Casimir bounds for Cu₅Mn₄ as a polyhedron of 10 triangles and 2 quadrilaterals

Sites 1, 2, 3, 4, 7 are Cu²⁺ (s = 1/2); sites 5, 6, 8, 9 are Mn²⁺ (s = 5/2). H = Σ J Sᵢ·Sⱼ over 19 bonds (model values, cm⁻¹):
J = 30 on 1–6, 1–8, 2–6, 2–9, 3–6, 3–9, 4–5, 4–6, 5–7, 6–7, 7–8, 7–9
J = −10 on 1–2, 2–3, 3–4
J = 6 on 5–6, 5–9, 6–8, 8–9
Bound E₀, the lowest of its 41,472 energies, by splitting H into solvable pieces.

Bounds are rounded outwards (lower ones down, upper ones up). Gaps, the slack and its shares come from the printed numbers.

If H is a sum of pieces, E₀ is at least the sum of their lowest eigenvalues. S(A) sums the spins on the sites A, so S(A)² = Σ s(s+1) + 2Σ Sᵢ·Sⱼ. Two such spins of sizes a and b, coupled to c (written a ⊗ b → c), have S(A)·S(B) = [c(c+1) − a(a+1) − b(b+1)]/2. Images are under (1 4)(2 3)(5 8).

Minimizing each bond, E₀ ≥ −3×10×(1/2)×(1/2) − 12×30×(1/2)×(5/2 + 1) − 4×6×(5/2)×(5/2 + 1) = −847.5. That would need S₆·S(1…5,7,8) = −5×1.75 − 2×8.75 = −26.25, below its minimum −21.25.

A star is a site with some of its neighbours. A linear program shares the couplings among stars:
  3 S₆·S(1…5,7,8) ≥ −3×(5/2)×(15/2 + 1) = −63.75
  3 S₉·S(2,3,5,7,8) ≥ −3×(5/2)×(13/2 + 1) = −56.25
  3 S₅·S(4,6,7,9) ≥ −3×(5/2)×(6 + 1) = −52.5; likewise S₈·S(1,6,7,9)
  27 S₇·S(5,6,8,9) ≥ −27×(1/2)×(10 + 1) = −148.5
  27 S₁·S(6,8) ≥ −27×(1/2)×(5 + 1) = −81; likewise S₄·S(5,6)
  27 S₂·S(6,9) ≥ −27×(1/2)×(5 + 1) = −81; likewise S₃·S(6,9)
  −10 S₁·S₂ ≥ −10×(1/2)×(1/2) = −2.5; likewise S₃·S₄
  −10 S₂·S₃ ≥ −10×(1/2)×(1/2) = −2.5
Pairs in several pieces get their full J: 27 + 3 = 30 on 1–6, 1–8, 2–6, 2–9, 5–7, 6–7, 7–9; 2×3 = 6 on 5–6, 5–9 (and pairs equivalent by symmetry). So E₀ ≥ −63.75 − 56.25 − 2×52.5 − 148.5 − 2×81 − 2×81 − 2×2.5 − 2.5 = −705. No weights do better: ⟨Sᵢ·Sⱼ⟩ = 0.25 on 1–2, 2–3, 3–4; −1.25 on 1–6, 2–9, 3–9, 4–6, 7–9; −1.75 on 1–8, 2–6, 3–6, 4–5; −6.875 on 5–6, 6–8; −1.375 on 5–7, 7–8; −7.5 on 5–9, 8–9; −1.5 on 6–7 obeys all such inequalities at this energy. But it makes S(5,7,9)² = 18.25 + 2×(−1.375 − 7.5 − 1.25) = −2, below its minimum 0.75.

Adding triangles:
  18 S₇·S(5,6,8,9) ≥ −18×(1/2)×(10 + 1) = −99
  30 S₁·S(6,8) ≥ −30×(1/2)×(5 + 1) = −90; likewise S₄·S(5,6)
  30 S₂·S(6,9) ≥ −30×(1/2)×(5 + 1) = −90; likewise S₃·S(6,9)
  3 S(5,6,7)² ≥ 3×(1/2)×(3/2) = 2.25; likewise S(6,7,8)²
  3 S(5,7,9)² ≥ 3×(1/2)×(3/2) = 2.25; likewise S(7,8,9)²
  −10 S₁·S₂ ≥ −10×(1/2)×(1/2) = −2.5; likewise S₃·S₄
  −10 S₂·S₃ ≥ −10×(1/2)×(1/2) = −2.5
Pairs in several pieces get their full J: 18 + 2×6 = 30 on 5–7, 6–7, 7–9 (and pairs equivalent by symmetry). Subtract the squares' s(s+1) terms, 12×0.75 + 24×8.75 = 219. So E₀ ≥ −99 − 2×90 − 2×90 + 2×2.25 + 2×2.25 − 2×2.5 − 2.5 − 219 = −676.5. Bicliques such as S(6,9)·S(2,3,5,7,8) gain nothing.

S(A)², S(B)² and S(A)·S(B) commute, so mixed pieces are solvable too, bonded or not:
  30 S₇·S(5,6,8,9) + 1.5 S(5,6,8,9)² is least at 1/2 ⊗ 5 → 9/2: 30×(−3) + 1.5×30 = −45
  27 S₂·S(3,6,9) + 1.5 S(3,6,9)² is least at 1/2 ⊗ 9/2 → 4: 27×(−2.75) + 1.5×24.75 = −37.125 [2 images]
  30 S₁·S(6,8) + 1.5 S(6,8)² is least at 1/2 ⊗ 5 → 9/2: 30×(−3) + 1.5×30 = −45 [2 images]
  −10 S₁·S₂ ≥ −10×(1/2)×(1/2) = −2.5; likewise S₃·S₄
  −64 S₂·S₃ ≥ −64×(1/2)×(1/2) = −16
  −3 S₅·S₈ ≥ −3×(5/2)×(5/2) = −18.75
  3 S₅·S₉ ≥ −3×(5/2)×(5/2 + 1) = −26.25; likewise S₈·S₉
  −9 S₆·S₉ ≥ −9×(5/2)×(5/2) = −56.25
Pairs in several pieces get their full J: 2×27 − 64 = −10 on 2–3; 27 + 3 = 30 on 2–6, 2–9; 2×3 = 6 on 5–6, 5–9; 3 − 3 = 0 on 5–8; 3×3 − 9 = 0 on 6–9 (and pairs equivalent by symmetry). Subtract the squares' s(s+1) terms, 3×0.75 + 18×8.75 = 159.75. So E₀ ≥ −45 − 2×37.125 − 2×45 − 2×2.5 − 16 − 18.75 − 2×26.25 − 56.25 − 159.75 = −517.5.

Any state's mean energy bounds E₀ from above. A collinear state with 6, 9 down frustrates 1–8, 4–5, 5–7, 7–8 and gives −12×37.5 − 3×2.5 + 4×37.5 = −307.5. In a coupled state Sᵢ acts as gᵢS(A) (projection theorem), with g = 1 at first. Joining A to B adds the energy K times the product S(A)·S(B), where K = Σ J gᵢgⱼ over the bonds between them:
  Align S(1,4,7) to 3/2: g = 1/3.
  Align S(2,3) to 1: g = 1/2, inner bonds −10×0.25 = −2.5.
  Align S(5,8) to 5: g = 1/2.
  Align S(6,9) to 5: g = 1/2.
  S(2,3) with S(6,9), 1 ⊗ 5 → 4: product (20 − 2 − 30)/2 = −6, K = 4×30×(1/2)×(1/2) = 30, energy −180; g scales by (2 − 6)/20 = −1/5 and 6/5.
  S(2,3,6,9) with S(5,8), 4 ⊗ 5 → 4: product (20 − 20 − 30)/2 = −15, K = 4×6×(1/2)×(3/5) = 7.2, energy −108; g scales by (20 − 15)/20 = 1/4 and 3/4.
  S(1,4,7) with S(2,3,5,6,8,9), 3/2 ⊗ 4 → 5/2: product (8.75 − 3.75 − 20)/2 = −7.5, K = −2×10×(−1/40)×(1/3) + 4×30×(3/20)×(1/3) + 4×30×(1/3)×(3/8) = 127/6, energy −158.75.
So E₀ ≤ −2.5 − 180 − 108 − 158.75 = −449.25, with S = 5/2.

method | certified E₀ | relative gap to −473.31
19 bonds | ≥ −847.50 | 79%
+ 209 stars | ≥ −705.00 | 49%
+ 10 triangles | ≥ −676.50 | 43%
+ 39 bicliques | ≥ −676.50 | 43%
12 pieces as above | ≥ −517.50 | 9.3%
best mixed pieces found (0.5 s) | ≥ −491.28 | 3.8%
SDP, ⟨O†O⟩ ≥ 0 for O linear in the spins (21 moments, <0.1 s) | ≥ −772.11 | 63%
SDP, O quadratic (283 moments, 0.2 s) | ≥ −478.40 | 1.1%
collinear | ≤ −307.50 | 35%
coupled | ≤ −449.25 | 5.1%
diagonalization (blocks ≤ 720, 0.6 s) | −473.32 to −473.31 | 0

Uncertified ⟨Sᵢ·Sⱼ⟩, averaged over images, in the ground state (coupled state in brackets): 0.10 (0.06) on 1–2, −0.92 (−0.38) on 1–6, −0.95 (−0.94) on 1–8, 0.25 (0.25) on 2–3, −1.47 (−1.50) on 2–6, −1.43 (−1.50) on 2–9, −2.84 (−4.50) on 5–6, −0.70 (−0.94) on 5–7, −5.74 (−4.50) on 5–9, −0.96 (−0.38) on 6–7, −0.29 (−0.38) on 7–9. The last split's slack, −473.31 + 517.5 = 44.19, divides among its pieces by how far their means in that state (from unrounded correlations) exceed their minima:
piece | mean | minimum | share with images
3 S₅·S₉ | −17.2 | −26.25 | 41%
30 S₁·S(6,8) + 1.5 S(6,8)² | −38.5 | −45 | 29%
−9 S₆·S₉ | −48.3 | −56.25 | 18%
−10 S₁·S₂ | −1.0 | −2.5 | 7%
−3 S₅·S₈ | −17.75 | −18.75 | 2%
30 S₇·S(5,6,8,9) + 1.5 S(5,6,8,9)² | −44.38 | −45 | 1%
27 S₂·S(3,6,9) + 1.5 S(3,6,9)² | −36.90 | −37.125 | 1%
−64 S₂·S₃ | −15.996 | −16 | <0.5%
Rounding makes the shares total 99%.

Diagonalization finds S = 5/2 for the ground state. It puts other total spins, led by 7/2, above −470.74, so at least 2.57 cm⁻¹ higher.